Matching powers in a factorization for a sextic potential in two dimensions

(a) A particle in two dimensions has H = −∇² + V with V = 9r⁶ + 6r⁵ − 2r⁴ − r³ − 47r²/4 − 5r/2 (ħ²/2m = 1). E₀ is its lowest energy. Choose the factorization so as to cancel as much of V as possible. Does it give E₀ exactly?
(b) As in (a), with V = 9r⁶ + 18r⁵ + 6r⁴ − 3r³ − 47r²/4 − 17r/2.

Bounds are rounded outwards (lower ones down, upper ones up). Gaps and percentages come from the rounded numbers as printed.

(a) The ground state has no node, so work among radial states. Here ∇²ψ = ψ″ + ψ′/r, with weight r.

For real W(r), integrating ‖ψ′ + Wψ‖² by parts gives H = A†A + U, with A = d/dr + W and U = V + div W − W², where div W = W′ + W/r (it is enough to treat ψ that vanish near r = 0). As A†A ≥ 0, E₀ ≥ inf U, and a number lies under U if the difference can be written with no negative term. Take W = ar³ + br² + kr, and cancel the coefficients in U of
  r⁶: 9 − a² = 0, take a = 3
  r⁵: 6 − 2ab = 6 − 6b = 0, so b = 1
  r⁴: −2ak − b² − 2 = −6k − 3 = 0, so k = −1/2

With W = 3r³ + r² − r/2,
  div W = 12r² + 3r − 1 and W² = 9r⁶ + 6r⁵ − 2r⁴ − r³ + r²/4
  U = r/2 − 1
  U + 1 = r/2 ≥ 0
so E₀ ≥ −1, though not with equality, as U isn't constant.

It pays to cancel less. For W = 3r³ + 7r²/8 − 3r/8,
  div W = 12r² + 21r/8 − 3/4 and W² = 9r⁶ + 21r⁵/4 − 95r⁴/64 − 21r³/32 + 9r²/64
  U = 3r⁵/4 − 33r⁴/64 − 11r³/32 + 7r²/64 + r/8 − 3/4
  U + 19/25 = (r − 4/5)²(3r³/4 + 219r²/320 + 15r/64 + 1/64) + 59r³/1600 + 123r²/4000 ≥ 0
so E₀ ≥ −19/25 = −0.76.

Upper bound. The mean energy of any trial state is at least E₀. The state ψ = e^(−a²r²/2) has ⟨rⁿ⁺²⟩/⟨rⁿ⟩ = (n + 2)/(2a²) and ⟨r⟩ = √π/(2a), and kinetic energy a². So ⟨H⟩ = a² + 54/a⁶ + 45√π/(4a⁵) − 4/a⁴ − 3√π/(4a³) − 47/(4a²) − 5√π/(4a), which has a minimum near a = 1.75, and a = 5/3 gives E₀ ≤ 25/9 + 39366/15625 + 2187√π/2500 − 324/625 − 81√π/500 − 423/100 − 3√π/4 < 0.49.

So −0.76 ≤ E₀ ≤ 0.49, a gap of 21% of the zero-point energy (5.86). Numerically (uncertified) E₀ ≈ −0.698. On the same scale the lower bounds −1.00 and −0.76 miss it by 5.2% and 1.1%, and the upper by 20%.

(b) Take W = ar³ + br² + kr, and cancel the coefficients in U of
  r⁶: 9 − a² = 0, take a = 3
  r⁵: 18 − 2ab = 18 − 6b = 0, so b = 3
  r⁴: −2ak − b² + 6 = −6k − 3 = 0, so k = −1/2

With W = 3r³ + 3r² − r/2,
  div W = 12r² + 9r − 1 and W² = 9r⁶ + 18r⁵ + 6r⁴ − 3r³ + r²/4
  U = r/2 − 1
  U + 1 = r/2 ≥ 0
so E₀ ≥ −1, though not with equality, as U isn't constant.

It pays to cancel less. For W = 3r³ + 57r²/20 − 3r/8,
  div W = 12r² + 171r/20 − 3/4 and W² = 9r⁶ + 171r⁵/10 + 2349r⁴/400 − 171r³/80 + 9r²/64
  U = 9r⁵/10 + 51r⁴/400 − 69r³/80 + 7r²/64 + r/20 − 3/4
  U + 4/5 = (r − 2/3)²(9r³/10 + 531r²/400 + 9r/20 + 9/80) + 23r³/400 + 11r²/1600 ≥ 0
so E₀ ≥ −4/5 = −0.8.

Upper bound. The state ψ = e^(−a²r²/2) has ⟨rⁿ⁺²⟩/⟨rⁿ⟩ = (n + 2)/(2a²) and ⟨r⟩ = √π/(2a), and kinetic energy a². So ⟨H⟩ = a² + 54/a⁶ + 135√π/(4a⁵) + 12/a⁴ − 9√π/(4a³) − 47/(4a²) − 17√π/(4a), which has a minimum near a = 1.96, and a = 2 gives E₀ ≤ 4 + 27/32 + 135√π/128 + 3/4 − 9√π/32 − 47/16 − 17√π/8 < 0.27.

So −0.80 ≤ E₀ ≤ 0.27, a gap of 16% of the zero-point energy (6.74). Numerically (uncertified) E₀ ≈ −0.741. On the same scale the lower bounds −1.00 and −0.80 miss it by 3.8% and 0.88%, and the upper by 15%.